Ising chain, with J₁, J₂, J₄, K and h

An infinite chain has spins σ = ±1. The energy is the sum over i of w = J₁σᵢ₋₁σᵢ + J₂σᵢ₋₂σᵢ + J₄σᵢ₋₄σᵢ + Kσᵢ₋₃σᵢ₋₂σᵢ₋₁σᵢ − hσᵢ. Bound the least energy per site, E₀, over all sequences, for (J₁, J₂, J₄, K, h) = (−2, 3, 1, 2, 1) and (−4, 2, 2, 3, 3).

A sequence is a walk v → v′ on 16 states, the last four symbols, and w(x) is the cost of appending x. For any function u, u(v′) − u(v) telescopes, so E₀ ≥ min [w + u(v′) − u(v)] over all steps. Any cycle's mean cost is an upper bound, and the best u reaches the minimum mean cycle.

For (−2, 3, 1, 2, 1), no step is cheaper than appending + to −+−+, so E₀ ≥ −2 − 3 − 1 − 2 − 1 = −9.

v | w(+) | w(−)
++++ | 3 | −3
+++− | 3 | −3
++−+ | −7 | 7
++−− | 1 | −1
+−++ | −1 | 1
+−+− | 7 | −7
+−−+ | −3 | 3
+−−− | −3 | 3
−+++ | 1 | −1
−++− | 1 | −1
−+−+ | −9 | 9
−+−− | −1 | 1
−−++ | −3 | 3
−−+− | 5 | −5
−−−+ | −5 | 5
−−−− | −5 | 5

Write the state as abde. A linear program finds the best polynomial u of each degree.
Karp's algorithm finds the cycle (+++−−−), which gives E₀ ≤ −8/3. Gaps are relative to the full range of the energy per site, from the minimum to the maximum mean cycle, 32/3.
Degree 1, 4 coefficients: u = a/2 gives E₀ ≥ −8, a gap of 50%.
Degree 2, 10 coefficients: u = (a + b + d + e − ab + bd − 3be + 2de)/2 gives E₀ ≥ −3, a gap of 3.1%.
Degree 3, 14 coefficients: nothing is gained, and the gap stays at 3.1%.
Degree 4, 15 coefficients: u = (2a + 24b + 24d + 26e − 38ab − 23ad − 83be + 38de − 29abde)/48 gives E₀ ≥ −8/3. Then no excess Δ = w + u(v′) − u(v) + 8/3 is negative:

v | u | Δ(+) | Δ(−)
++++ | −59/48 | 17/3 | 5/3
+++− | 37/48 | 13/4 | 0
++−+ | −79/48 | 4/3 | 8
++−− | 53/48 | 15/4 | 0
+−++ | 193/48 | 1/12 | 5/3
+−+− | −53/16 | 32/3 | 11/6
+−−+ | 19/16 | 7/12 | 5/3
+−−− | −9/16 | 0 | 11/6
−+++ | 39/16 | 0 | 0
−++− | 97/48 | 0 | 3/4
−+−+ | −37/16 | 0 | 32/3
−+−− | 137/48 | 0 | 1/4
−−++ | 101/48 | 0 | 67/12
−−+− | −45/16 | 49/6 | 10/3
−−−+ | −11/48 | 0 | 61/12
−−−− | −211/48 | 11/6 | 23/3

Δ vanishes along +−−− → −−−+ → −−++ → −+++ → +++− → ++−− → +−−−, which repeats (+++−−−), so E₀ = (J₁ − J₂ − J₄ − K)/3 = −8/3. No other cycle ties. A cheapest fault, …(+++−−−) ++++−−− (+++−−−)…, pays 5/3 on ++++ → +++−. Now vary h ≥ 0 alone. As E₀ is concave, certificates at the crossings and limits (not shown) prove the whole table.

a ground state | E₀ | range
(+++−−−) | −8/3 | 0 ≤ h ≤ 8/3
(++++−−−) | (−16 − h)/7 | 8/3 ≤ h ≤ 13/4
(++++−) | (−4 − 3h)/5 | 13/4 ≤ h ≤ 12
(+) | 4 − h | h ≥ 12

For (−4, 2, 2, 3, 3), no step is cheaper than appending + to −+−+, so E₀ ≥ −4 − 2 − 2 − 3 − 3 = −14.

v | w(+) | w(−)
++++ | 0 | 0
+++− | 2 | −2
++−+ | −10 | 10
++−− | 4 | −4
+−++ | −6 | 6
+−+− | 8 | −8
+−−+ | −4 | 4
+−−− | −2 | 2
−+++ | −4 | 4
−++− | −2 | 2
−+−+ | −14 | 14
−+−− | 0 | 0
−−++ | −10 | 10
−−+− | 4 | −4
−−−+ | −8 | 8
−−−− | −6 | 6

Karp's algorithm finds the cycle (++++−−−), which gives E₀ ≤ −30/7. Gaps are relative to the full range, 107/7.
Degree 1, 4 coefficients: u = 3a/2 gives E₀ ≥ −11, a gap of 44%.
Degree 2, 10 coefficients: u = (3a + 3b + 3d + 3e + 4bd − 2be + 4de)/2 gives E₀ ≥ −5, a gap of 4.7%.
Degree 3, 14 coefficients: nothing is gained, and the gap stays at 4.7%.
Degree 4, 15 coefficients: u = (13a + 21b + 21d + 21e + 12bd − 8be + 32de − 15abde)/14 gives E₀ ≥ −30/7. Then no excess Δ = w + u(v′) − u(v) + 30/7 is negative:

v | u | Δ(+) | Δ(−)
++++ | 97/14 | 30/7 | 0
+++− | 37/14 | 24/7 | 0
++−+ | −3/14 | 0 | 64/7
++−− | 5/14 | 38/7 | 0
+−++ | 11/2 | 0 | 24/7
+−+− | −75/14 | 94/7 | 16/7
+−−+ | −5/2 | 30/7 | 40/7
+−−− | 1/14 | 0 | 16/7
−+++ | 101/14 | 0 | 26/7
−++− | −19/14 | 24/7 | 8
−+−+ | −59/14 | 0 | 120/7
−+−− | 9/14 | 8/7 | 26/7
−−++ | 3/2 | 0 | 80/7
−−+− | −71/14 | 64/7 | 6
−−−+ | −31/14 | 0 | 66/7
−−−− | −55/14 | 0 | 72/7

Δ vanishes along +−−− → −−−+ → −−++ → −+++ → ++++ → +++− → ++−− → +−−−, which repeats (++++−−−), so E₀ = (3J₁ − J₂ − 5J₄ − K − h)/7 = −30/7. No other cycle ties. A cheapest fault, …(++++−−−) −++++−−− (++++−−−)…, pays 16/7 on +−−− → −−−−. Now vary K alone.

a ground state | E₀ | range
(+) | K − 3 | K ≤ −1
(++++−−−−) | −4 | −1 ≤ K ≤ 1
(++++−−−) | (−27 − K)/7 | 1 ≤ K ≤ 9/2
(++++−) | (−9 − 3K)/5 | 9/2 ≤ K ≤ 23/4
(+++−) | (1 − 2K)/2 | K ≥ 23/4